A lower bound from overlapping impurity models for a C₂₁H₁₃ radical with one pentagon, three hexagons and one heptagon in the Hubbard model

The molecule is C₂₁H₁₃, with the SMILES [CH]1C2=CC3=CC=CC3=CC2=CC2=CC=CC3=CC=CC1=C23. Its 21 carbons, numbered in that order, have one π orbital each, and the 25 bonds are 1–2–…–21, 1–20, 2–10, 4–8, 12–21 and 16–21. The Hamiltonian is H = −t Σ hᵢⱼ + U Σ nᵢ↑nᵢ↓, where hᵢⱼ = Σσ (c†ᵢσ cⱼσ + h.c.) hops along a bond. Here t = 1 and U = 1, so energies are in units of t.

We bound E₀, the lowest energy of this finite lattice model with 21 π electrons, by writing H as small impurity models plus free electrons.

Bounds are rounded outwards (lower ones down, upper ones up). Gaps and their percentages come from the printed numbers.

The Hückel levels are −2.508, −2.315, −1.866, −1.790, −1.382, −1.336, −1 (twice), −0.842, −0.392, 0, 0.221, 0.813, 1 (twice), 1.525, 1.568, 1.711, 1.832, 2.348 and 2.412, so 21 free electrons leave an open shell, with one in the orbital at 0. The best determinant found gives −23.616 and a matrix-product state of bond dimension 320 gives E₀ ≤ −23.927. The difference, 0.311, serves as the correlation energy.

Let P be the spin-summed density matrix of free electrons at a temperature τ. For τ = 0.2, the best of seven tried for single atoms, the chemical potential is −0.04 and the occupations, each rounded from its full value, are over 1.99 (×6), 1.98 (×2), 1.96, 1.70, 0.90, 0.42, 0.03, 0.01 (×2) and under 0.01 (×6). In P, atom i is tied to just one other orbital, its bath fᵢ ∝ Σ Pᵢⱼcⱼ over j ≠ i. Since n↑n↓ = 0.5(n − 1)² + 0.5(n − 1), we take from H, for each atom, the two-orbital piece 0.5(nᵢ − 1)² − vΣσ(c†ᵢσfᵢσ + h.c.) + a(nᵢ − 1) + b(Σσ f†ᵢσfᵢσ − 1), with fᵢ normalized. What remains has no interaction, and the lowest energies of all the parts add up to a lower bound, although the fᵢ overlap. A piece's lowest energy is taken over all electron numbers. Below, fᵢ is row i of 100P, rounded and without its smallest entries, for the first of the equivalent atoms; v, a and b are tuned; and the slack is the piece's mean in the symmetry-averaged trial state less its bound.

atoms | fᵢ ∝ | v | a | b | energy ≥ | slack
1, 11 | 58c₂ + 54c₂₀ − 16c₁₁ − 13c₄ − 11c₁₂ − 10c₁₈ + 8c₇ + 7c₂₁ + 6c₆ − 6c₉ + 5c₃ + 5c₁₀ + 5c₁₃ + 5c₁₄ − 5c₁₆ − 4c₅ − 4c₈ − 4c₁₅ | 0.21 | 0 | −0.1 | −0.2421 | 0.065
2, 10 | 58c₁ + 58c₃ + 43c₁₀ − 15c₈ − 13c₁₉ − 11c₅ − 11c₂₁ + 9c₁₇ − 8c₁₂ + 6c₆ + 6c₇ + 5c₁₁ − 3c₉ | 0.42 | 0.21 | 0.23 | −0.6266 | 0.026
3, 9 | 60c₄ + 58c₂ − 23c₉ − 17c₆ − 13c₂₀ − 7c₇ + 6c₈ − 6c₁₁ + 5c₁ + 4c₁₂ + 4c₁₈ − 3c₁₀ + 3c₁₃ − 3c₁₉ | 0.26 | 0.08 | 0.05 | −0.3273 | 0.059
4, 8 | 60c₃ + 54c₅ + 45c₈ − 16c₇ − 15c₁₀ − 13c₁ − 11c₆ + 6c₉ − 4c₁₁ + 4c₁₂ + 4c₁₉ + 4c₂₁ − 3c₁₇ | 0.41 | −0.01 | 0.06 | −0.6089 | 0.027
5, 7 | 65c₆ + 54c₄ − 16c₈ − 13c₇ − 11c₂ + 8c₁₁ − 7c₉ + 6c₁₀ − 4c₁ − 4c₁₃ + 4c₂₀ − 3c₁₂ + 3c₁₅ + 3c₁₉ | 0.29 | 0.16 | 0.27 | −0.3859 | 0.065
6 | 65c₅ + 65c₇ − 17c₃ − 17c₉ − 11c₄ − 11c₈ + 6c₁ + 6c₂ + 6c₁₀ + 6c₁₁ − 3c₂₁ | 0.39 | 0 | 0.11 | −0.5731 | 0.023
12, 20 | 57c₁₃ + 54c₁₁ + 50c₂₁ − 24c₁₅ − 13c₉ − 11c₁ − 8c₂ − 7c₁₉ + 4c₃ + 4c₄ + 4c₇ − 3c₅ + 3c₂₀ | 0.47 | 0.02 | −0.01 | −0.7230 | 0.021
13, 19 | 66c₁₄ + 57c₁₂ − 23c₁₆ − 13c₁₀ + 10c₁₈ − 7c₂₀ + 5c₁ − 4c₅ + 4c₈ + 3c₃ + 3c₇ − 3c₉ | 0.26 | 0.15 | 0.14 | −0.3271 | 0.060
14, 18 | 67c₁₅ + 66c₁₃ − 23c₂₁ − 13c₁₇ − 10c₁₁ + 10c₁₉ + 5c₁ + 4c₉ | 0.55 | 0.17 | 0.15 | −0.8782 | 0.013
15, 17 | 67c₁₄ + 55c₁₆ − 24c₁₂ − 13c₁₈ + 9c₁₀ − 4c₁ + 3c₅ − 3c₈ | 0.24 | 0.16 | 0.15 | −0.2913 | 0.056
16 | 55c₁₅ + 55c₁₇ + 54c₂₁ − 23c₁₃ − 23c₁₉ − 5c₁ − 5c₁₁ | 0.7 | −0.1 | −0.12 | −1.1723 | 0.013
21 | 54c₁₆ + 50c₁₂ + 50c₂₀ − 23c₁₄ − 23c₁₈ − 11c₂ − 11c₁₀ + 7c₁ + 7c₁₁ + 4c₄ + 4c₈ − 3c₆ | 0.42 | −0.02 | −0.09 | −0.6280 | 0.029

The 21 pieces add up to at least −11.1942. H's one-body matrix less theirs has eigenvalues e = −1.9095, −1.6243, −1.3250, −1.1991, −0.8274, −0.6769, −0.4496, −0.2768, −0.1479, −0.1460, −0.1446, −0.1423, −0.1392, −0.0870, 0.1045, 0.3758, 0.5652, 0.7017, 0.8966, 1.3959 and 1.5158, and the remainder is Σ e(n − 1) over those orbitals. With 21 electrons Σ e(n − 1) is at least −13.770, so E₀ ≥ −13.77 − 11.1942 = −24.9642. The 21 pieces' slacks add up to 0.849, which is 82% of the 1.0372 between this and the upper bound.

With P unrounded, τ sets how far the baths reach. A piece can also be a bond with its baths (orthogonalized to it and each other), any one-body terms and tuned shares of U. Each bound is found and verified in about 0.3 s for atoms and 1.4 s for bonds, and gaps are shares of the correlation energy.

τ | neighbours' share of Σ Pᵢⱼ², i ≠ j | E₀ ≥ from 21 atoms | gap | E₀ ≥ from 25 bonds | gap
0.1 | 86% | −24.960 | 332% | −24.489 | 181%
0.2 | 89% | −24.955 | 331% | −24.478 | 177%
0.3 | 91% | −24.981 | 339% | −24.467 | 174%
0.5 | 95% | −25.119 | 383% | −24.488 | 180%
0.7 | 97% | −25.303 | 442% | −24.557 | 203%
1 | 99% | −25.503 | 507% | −24.630 | 226%
2 | 99.9% | −25.739 | 583% | −24.713 | 253%

Without baths, the bounds and gaps are −28.721 (1541%) for atoms, −27.576 (1173%) for bonds, −26.142 (712%) for triples and −25.161 (397%) for connected sets of four. At best, −24.467 ≤ E₀ ≤ −23.927. At other U, the best of those temperatures give:

U | best determinant | E₀ ≤ | τ | E₀ ≥ from atoms | gap | τ | E₀ ≥ from bonds | gap
2 | −18.427 | −19.690 | 0.5 | −21.887 | 174% | 0.7 | −20.760 | 85%
4 | −10.866 | −13.464 | 1 | −17.198 | 144% | 1 | −15.080 | 62%
8 | −5.668 | −7.605 | 2 | −11.225 | 187% | 2 | −8.942 | 69%